A spin-4 Bose gas with collision energies 0, 2, 2, 3, 4: bounds for all particle numbers

N bosons of spin f = 4 share one spatial mode, so each has 9 states. With n_F the number of pairs of total spin F = 0, 2, 4, 6, 8,
H = 2 n₂ + 2 n₄ + 3 n₆ + 4 n₈.
Bound the ground-state energy E_N for every N, and the energy per pair e = lim 2E_N/N².

Bounds are rounded outwards (lower ones down, upper ones up).

The energy per pair is linear in the fractions x_F of pairs with each F, and any condensate bounds it from above. In one Zeeman state the x_F are squared Clebsch–Gordan coefficients, and the energies are about 4 for |4⟩, 3.533 for |3⟩, 3.116 for |2⟩, 2.995 for |1⟩ and 2.741 for |0⟩. The lowest has x = (1/9, 100/693, 162/1001, 20/99, 490/1287). Among all superpositions of two Zeeman states, the following have the two lowest interior minima. The state √p |3⟩ + √(1 − p) |−3⟩ has (53/15) p² + (53/15) (1 − p)² + (8011/2145) p(1 − p), which is 7723/2860 ≤ 2.701 at p = 1/2. The state √p |2⟩ + √(1 − p) |−2⟩ has (2228/715) p² + (2228/715) (1 − p)² + (3272/715) p(1 − p), which is 1932/715 ≤ 2.703 at p = 1/2. Varying all 9 amplitudes gives e ≤ 2.695, with x ≈ (0.11111, 0, 0.22844, 0.40404, 0.25641).

For k = 1, …, 8, the rank-k multipole's square, N + 2 Σ R_k(F) n_F with the 6j symbol R_k(F) = 9{4 4 F; 4 4 k}, isn't negative. So G_k = Σ R_k(F) x_F ≥ −1/(N − 1), which tends to 0. Minimizing over the x_F under such conditions bounds e from below. Start from e ≥ 0 at x₀ = 1, and each time impose the violated one that gains most. Bounds come from the unrounded minima.
1. G₁ = (−20 x₀ − 17 x₂ − 10 x₄ + x₆ + 16 x₈)/20 is −1 there. Imposing G₁ ≥ 0 gives e ≥ 2.222, at x₀ = 4/9 and x₈ = 5/9. In its place, G₇ (which was −1.0) would give 1.437, G₅ (which was −1.0) would give 1.396 and G₃ (which was −1.0) would give 1.356.
2. G₇ = (−1430 x₀ + 364 x₂ + 560 x₄ + 76 x₆ + x₈)/1430 is −0.444 there. Imposing G₇ ≥ 0 gives e ≥ 2.576, at x₀ ≈ 0.156, x₄ ≈ 0.399 and x₈ ≈ 0.445. In its place, G₅ (which was −0.43) would give 2.570 and G₃ (which was −0.30) would give 2.461.
3. G₅ = (−572 x₀ + 247 x₂ − 166 x₄ + 241 x₆ + 16 x₈)/572 is −0.26 there. Imposing G₅ ≥ 0 gives e ≥ 2.694, at x₀ = 1/9, x₄ = 98/429, x₆ = 40/99 and x₈ = 10/39.
All 8 now hold. As Σ x_F = 1,
2 x₂ + 2 x₄ + 3 x₆ + 4 x₈ = 1156/429 + (14552/9009) G₁ + (512/819) G₇ + (124/273) G₅ + (21/65) x₂,
so for every N, (1156/429) N(N − 1) − (1156/429) N ≤ 2E_N ≤ 2.695 N(N − 1).

Before rounding, the two sides agree within 10⁻⁵, so no condensate beats the best one found by more than that, while the mean over all pair states is 3. Unrounded, the best condensate has G₁ ≈ 0, G₂ ≈ 0, G₃ ≈ 0, G₄ ≈ 0.23, G₅ ≈ 0, G₆ ≈ 0.28, G₇ ≈ 0, G₈ ≈ 0.14.

At finite N, the bounds on E_N are:
N | ≥ (same certificate) | ≥ (linear program at this N) | ≤ (diagonalization) | ≤ (condensate)
6 | 32.3 | 32.3 | 32.7 | 40.5
8 | 64.6 | 64.6 | 65.3 | 75.5
9 | 84.8 | 84.8 | 87.0 | 97.1
12 | 161.6 | 161.6 | 162.9 | 177.9
16 | 301.7 | 301.7 | 303.8 | 323.4